TM gap above band 1 of a square photonic crystal of round rods, with plane group p4mm

Light in the plane of an infinite crystal obeys −∇²E = (2πν)² εE, for the field perpendicular to the plane, where ν is 1 over the vacuum wavelength. The cell is spanned by perpendicular vectors of length 1. With centres in fractional coordinates, ε = 12 in a disc of radius 0.34 centred at (1/2, 1/2); and ε = 1 elsewhere. Bound max ν₁(k) and min ν₂(k) over the Brillouin zone.

Bounds, including that on |k|, are rounded outwards (lower ones down, upper ones up). So are the percentages that bound gap/midgap, which come from the printed bounds on ν.

Wave vectors are listed in the reciprocal basis, so exp(2πi G·r) is periodic for integers G = (h, j), and |G|² = h² + j². The discs fill f = π×0.34² ≈ 0.3632 of the cell. So ε has mean 4.995 and Fourier coefficients 11 × f F S, where F = 2J₁(x)/x at x = 2π|G| × radius, and S is the mean of exp(−2πi G·r) over the centres. These are the first few, with each entry calculated from unrounded values:

G | G² | x | F | S | coefficient
(1, 0) | 1 | 2.14 | 0.528 | −1 | −2.110
(1, 1) | 2 | 3.02 | 0.219 | 1 | 0.876
(2, 0) | 4 | 4.27 | −0.076 | 1 | −0.305
(2, 1) | 5 | 4.78 | −0.123 | −1 | 0.492
(2, 2) | 8 | 6.04 | −0.089 | 1 | −0.355
(3, 0) | 9 | 6.41 | −0.056 | −1 | 0.223
(3, 1) | 10 | 6.76 | −0.023 | 1 | −0.093

Write [g] for a function's matrix in the kept plane waves. Ritz's method, with [ε], gives upper bounds. By Cauchy–Schwarz, multiplication by a positive g is at least the operator that is [1/g]⁻¹ on those waves and 0 on the rest. Apply that to g = c − ε, with a constant c > 12. The omitted waves then decouple and see ε = c. So replacing [ε] by c − [1/g]⁻¹ gives lower bounds, so long as each omitted wave has |k + G|² ≥ cν².

For example, at k = (1/2, 0) keep the two waves with |k + G|² = 0.25, the next having 1.25. The better standing wave puts 0.3632 + 0.1918 of its square in the discs, so ν₁² ≤ 0.25/(0.5550×12 + 0.4450×1), or ν₁ ≤ 0.188. For ν = 0.176, c ≈ 40.35, and the replacement's larger eigenvalue is c − 1/(0.5550×0.035273 + 0.4450×0.025413) ≈ 7.972, at most |k|²/ν² ≈ 8.071. So ν₁ ≥ 0.176 there.

Symmetry and time reversal leave 1/8 of the zone, a triangle with corners Γ = (0, 0), X = (1/2, 0) and M = (1/2, 1/2). There |k| ≤ 0.7072, so c = (least omitted |G| − 0.7072)²/0.4², rounded down, serves up to ν = 0.4. Where a coarse search puts the edges:

waves | next G² | c | ν₁ at M | ν₂ at X | time
13 | 5 | 14.6 | [0.210, 0.221] | [0.233, 0.269] | 4 ms
45 | 16 | 67.7 | [0.21952, 0.22005] | [0.2638, 0.2660] | 6 ms
137 | 45 | 225 | [0.219933, 0.220017] | [0.26538, 0.26571] | 24 ms
349 | 113 | 615 | [0.219992, 0.220012] | [0.265605, 0.265676] | 0.2 s

With 349 waves, the symmetry points and corners have:

k | vacuum ν² | ν₁ | ν₂
Γ | 0, 1 (×4) | [0.000, 0.001] | [0.368, 0.369]
X | 1/4 (×2) | [0.179, 0.180] | [0.265, 0.266]
M | 1/2 (×4) | [0.219, 0.221] | [0.311, 0.313]

The quadratic form is convex in k. So on a triangle, the top Ritz value in the centre's lowest state is greatest at a corner, and bounds ν₁ from above. Five triangles give ν₁ ≤ 0.2265:

corners | its ν there
Γ, X, (1/4, 1/4) | 0.0323, 0.2119, 0.1514
(1/4, 1/4), X, (1/2, 1/4) | 0.1639, 0.1895, 0.2083
(1/4, 1/4), (1/2, 1/4), (3/8, 3/8) | 0.1597, 0.2100, 0.2040
(3/8, 3/8), (1/2, 1/4), (1/2, 3/8) | 0.2073, 0.2004, 0.2150
(3/8, 3/8), (1/2, 3/8), M | 0.2089, 0.2146, 0.2265

For ν₂, take the lower-bound form, replace it by its tangent in k at the centre, and add a large penalty, of rank one, on its own lowest state there. The least eigenvalue is then at most ν₂², and concave in k, so it's least at a corner. Five triangles give ν₂ ≥ 0.2442:

corners | its ν there
Γ, (1/4, 0), (1/4, 1/4) | 0.3633, 0.3182, 0.3182
(1/4, 0), (3/8, 1/8), (1/4, 1/4) | 0.3171, 0.2873, 0.3230
(1/4, 0), X, (3/8, 1/8) | 0.3148, 0.2471, 0.2882
(1/4, 1/4), X, (1/2, 1/4) | 0.3143, 0.2442, 0.2758
(1/4, 1/4), (1/2, 1/4), M | 0.3067, 0.2777, 0.2904

Now bisect the worst cell repeatedly, each half keeping its parent's bound if that is better.

triangles | max ν₁ ≤ | min ν₂ ≥ | gap/midgap ≥ | time
1 + 1 | 0.2793 | 0.2270 | not proved | 72 ms
5 + 5 | 0.2265 | 0.2442 | 7.5% | 0.5 s
20 + 20 | 0.2201 | 0.2654 | 18.6% | 2.0 s
20 + 80 | 0.2201 | 0.2656 | 18.7% | 7.7 s

So 0.2201 < ν < 0.2656 has no TM mode. Conversely ν₁ ≥ 0.219992 at M and ν₂ ≤ 0.265676 at X, which encloses both edges and limits the ratio to 18.9%. Before rounding, the cutoff's uncertainty in those two levels makes up nearly all of the enclosures' combined width. Those two Ritz states hold 99% and 84% of their electric energy where ε = 12.

TE modes fill this gap: band 1 runs from 0 at Γ to above 0.312 at M.

With 145 waves and other sizes:

radius | max ν₁ | min ν₂
0.295 | [0.231, 0.233] | [0.305, 0.306]
0.325 | [0.223, 0.224] | [0.277, 0.279]
0.355 | [0.216, 0.218] | [0.253, 0.255]
0.385 | [0.212, 0.213] | [0.232, 0.233]

Raising ε anywhere lowers every frequency, so 0.224 < ν < 0.253 stays free of TM modes even if each radius errs independently by up to 0.015.